Hydrogen in a spherical cavity with a harmonic potential: Temple and Lehmann bounds

In atomic units, H = −½∇² − 1/r + 0.03125r² acts in the 3D continuum region r < 4, with ψ = 0 at r = 4. Enclose E, the second level with ℓ = 2. Levels are counted within that sector.

Bounds, including intermediate ones, are rounded outwards (lower ones down, upper ones up). Gaps and percentages come from the printed numbers.

If E < ρ ≤ E₃, the third level, then (H − E)(H − ρ) ≥ 0. That gives Temple's E ≥ ⟨H⟩ − variance/(ρ − ⟨H⟩) whenever ⟨H⟩ < ρ. The term 0.03125r² is at least 0. Removing the wall at r = 4 lowers every level, to the Coulomb level n = 2 + 3 = 5, so E₃ ≥ −1²/(2·5²) = −0.02000. A share 0.11 of the kinetic energy holds −1/r above its level n = 3, −(1/18)/0.11. The other 0.89 sees the empty cavity, whose third level exceeds 4.745, so E₃ ≥ 0.89·4.745 − (1/18)/0.11 ≥ 3.717. The tangent 1/r ≤ (19/32)/r² + 8/19 turns the empty cavity's Bessel order 5/2 into 9/4. That function's third positive zero exceeds 11.972, so E₃ ≥ 11.972²/32 − 8/19 ≥ 4.057. Rounding down, take ρ = 4.

Put r = 4x and write the radial function as r² f(x). On 0 < x < 1,
  Hf = [−x f″ − 6f′ − (8 − 16x³)f]/(32x).
The measure is x⁶ dx, and f needs f(1) = 0. The first three basis functions are
  f₁ = 1 − x,  Hf₁ = −(1/16)/x + 1/4 + ½x² − ½x³
  f₂ = x − x²,  Hf₂ = −(3/16)/x + 3/16 + (1/4)x + ½x³ − ½x⁴
  f₃ = x² − x³,  Hf₃ = −7/16 + ½x + (1/4)x² + ½x⁴ − ½x⁵
i, j | ⟨fᵢ, fⱼ⟩ | ⟨fᵢ, Hfⱼ⟩ | ⟨Hfᵢ, Hfⱼ⟩
1, 1 | 1/252 | 221/55440 | 77291/11531520
1, 2 | 1/360 | 1381/443520 | 155651/23063040
2, 2 | 1/495 | 7543/2882880 | 4211/576576
1, 3 | 1/495 | 2053/823680 | 38743/5765760
2, 3 | 1/660 | 4247/1921920 | 175501/23063040
3, 3 | 1/858 | 2803/1441440 | 321389/39207168

The 2×2 secular equation 768768ε² − 2908832ε + 1878955 = 0 has roots 0.82648 and 2.9573 (rounded up), so E ≤ 2.9573. Lehmann's vector, which maximizes the Temple bound, is near
  f = 2f₁ − f₂ = 2 − 3x + x²,
  Hf = (1/16)/x + 5/16 − (1/4)x + x² − (3/2)x³ + ½x⁴,
with ⟨H⟩ = 17605/19552 ≈ 0.90042 and variance 0.2388. Subtracting 0.2388/3.100 ≈ 0.07703 gives E ≥ 0.8233.
The 3×3 secular equation ε³ − 9.3351648ε² + 21.161990ε − 11.652191 ≈ 0 has roots 0.82319, 2.2665 and 6.2456 (rounded up), so E ≤ 2.2665. Lehmann's vector is near
  f = 12f₁ − 30f₂ + 17f₃ = 12 − 42x + 47x² − 17x³,
  Hf = (39/8)/x − 161/16 + x + (41/4)x² − 21x³ + (47/2)x⁴ − (17/2)x⁵,
with ⟨H⟩ = 4297/1884 ≈ 2.28079 and variance 0.11229. Subtracting 0.11229/1.7192 ≈ 0.06532 gives E ≥ 2.2154.

More polynomials close the gap, which is given relative to Δ = E₃ − E ≈ 2.08:
functions | Ritz upper | Temple with Ritz's vector | Lehmann lower | gap/Δ | seconds
2 | 3.0 | −4.0 | 0.8 | 1.1 | 0.003
3 | 2.267 | 2.114 | 2.215 | 0.025 | 0.003
4 | 2.266 | 2.156 | 2.219 | 0.023 | 0.004
5 | 2.2551 | 2.2464 | 2.2533 | 8.7e-4 | 0.005
7 | 2.254842 | 2.254724 | 2.254806 | 1.7e-5 | 0.01
9 | 2.25483891 | 2.25483834 | 2.25483873 | 8.7e-8 | 0.01

The lower bound that each floor gives, with three functions (the last is min Hψ/ψ for a polynomial with two nodes):
floor | ρ | Lehmann
free atom | −0.02 | no bound
shared kinetic energy | 3.717 | 2.2027
inverse-square tangent | 4.057 | 2.2175
local energy | 4.33 | 2.2260
At ρ = 4, raising the lower bound from 2.215 to 2.25483873 closes 77% of the 3-function gap.

Local-energy bounds on the lowest level at four values of ℓ:
ℓ | lower | upper
0 | −0.4171 | −0.4170
1 | 0.2986 | 0.2987
2 | 0.8227 | 0.8228
3 | 1.3749 | 1.3751
So E lies above the lowest levels of ℓ = 0, 1, 2 and 3.